Two strictly correlated electrons in a dot of 11 squares

In the continuous plane, the density ρ is constant on unit squares, listed with their lowest corners: A (1,0) 0.8, B (2,0) 0.2, C (1,1) 0.2, D (2,1) 0.15, E (1,2) 0.1, F (2,2) 0.1, G (3,2) 0.1, H (0,3) 0.1, J (1,3) 0.1, K (2,3) 0.1, L (1,4) 0.05. Pairs at distance d repel with w = 1/d. V is the least mean repulsion of any plan, a joint distribution of the 2 positions with density ρ.

Bounds on V are rounded outwards (lower ones down, upper ones up). Gaps come from the printed numbers.

With ∫rρ = (3.65, 3.05) and ∫r²ρ ≈ 15.43, the mean d² of a pair is at most about 2(15.43 − 22.63/2) = 8.23, which would need a fixed centre of mass. As w is falling and convex in d², V ≥ 0.348.

A plan on cell centres becomes a continuous one, with the same distances, when all particles slide together across their cells. This one gives V ≤ 0.487:
probability | cells | d² | repulsion, rounded
0.15 | AD | 2 | 0.707
0.1 | AE | 4 | 0.500
0.1 | AF | 5 | 0.447
0.1 | AG | 8 | 0.354
0.1 | AH | 10 | 0.316
0.1 | AJ | 9 | 0.333
0.1 | AK | 10 | 0.316
0.05 | AL | 16 | 0.250
0.2 | BC | 2 | 0.707

For a lower bound, take any plan and round each coordinate up or down at random, independently and without bias, to a mesh of spacing h. That adds a variance of h²/6 on average, so if w″ ≤ κ the repulsion rises by at most κh²/6 for each pair and axis, or κh²/3 in all. Lowering 1/d to (3c² − d²)/(2c³) for d < c makes κ = 2/c³. Whatever the plan, each cell's weight goes equally to its corners, giving node occupations m. So for any potential u on the nodes, the rounded plan costs at least the mesh bound, Σmu + min(repulsion − Σu), minimized over all their configurations. For h = 1 and c = 2.3, with an optimal u rounded:
y = 0, x = 1, 2, 3: m = 0.2, 0.25, 0.05; u = 0.285, 0.326, 0.233
y = 1, x = 1, 2, 3: m = 0.25, 0.3375, 0.0875; u = 0.369, 0.41, 0.286
y = 2, x = 1, 2, 3, 4: m = 0.075, 0.1375, 0.0875, 0.025; u = 0.287, 0.329, 0.235, 0.115
y = 3, x = 0, 1, 2, 3, 4: m = 0.025, 0.075, 0.1, 0.075, 0.025; u = 0.111, 0.157, 0.174, 0.152, 0.076
y = 4, x = 0, 1, 2, 3: m = 0.025, 0.0625, 0.0625, 0.025; u = 0.035, 0.074, 0.091, 0.074
y = 5, x = 1, 2: m = 0.0125, 0.0125; u = 0, 0.007
Rounded down, Σmu is 0.5543 and the minimum is −0.1680, with particles at (1, 1) and (2, 1).

Finer meshes, with upper bounds from sliding plans across cells of side h (the best of which stands for V in gap/V), give
h | nodes | c | mesh bound | κh²/3, rounded up | V ≥ | V ≤ | gap/V | time
1 | 21 | 2.3 | 0.386 | 0.055 | 0.331 | 0.487 | 36% | 0.02 s
1/2 | 63 | 2 | 0.414 | 0.021 | 0.393 | 0.445 | 12% | 0.02 s
1/3 | 127 | 1.8 | 0.4227 | 0.0128 | 0.4099 | 0.4365 | 6.2% | 0.04 s
1/4 | 213 | 1.8 | 0.4243 | 0.0072 | 0.4171 | 0.4326 | 3.6% | 0.07 s
1/6 | 451 | 1.7 | 0.4268 | 0.0038 | 0.4230 | 0.4303 | 1.7% | 0.3 s
1/8 | 777 | 1.7 | 0.4273 | 0.0022 | 0.4251 | 0.4296 | 1.0% | 0.7 s

Averages over the finest plan (uncertified):
one electron in | its partner's position | distance
A, around (1.5, 0.5) | (2.2, 2.6) | 2.5
B, around (2.5, 0.5) | (1.1, 1.8) | 2.1
C, around (1.5, 1.5) | (2.1, 0.9) | 2.1
D, around (2.5, 1.5) | (1.1, 0.5) | 1.9
E, around (1.5, 2.5) | (1.9, 0.3) | 2.3
F, around (2.5, 2.5) | (1.4, 0.4) | 2.4
G, around (3.5, 2.5) | (1.3, 0.8) | 2.8
H, around (0.5, 3.5) | (2.0, 0.8) | 3.1
J, around (1.5, 3.5) | (1.8, 0.6) | 3.0
K, around (2.5, 3.5) | (1.6, 0.7) | 3.0
L, around (1.5, 4.5) | (1.7, 1.0) | 3.5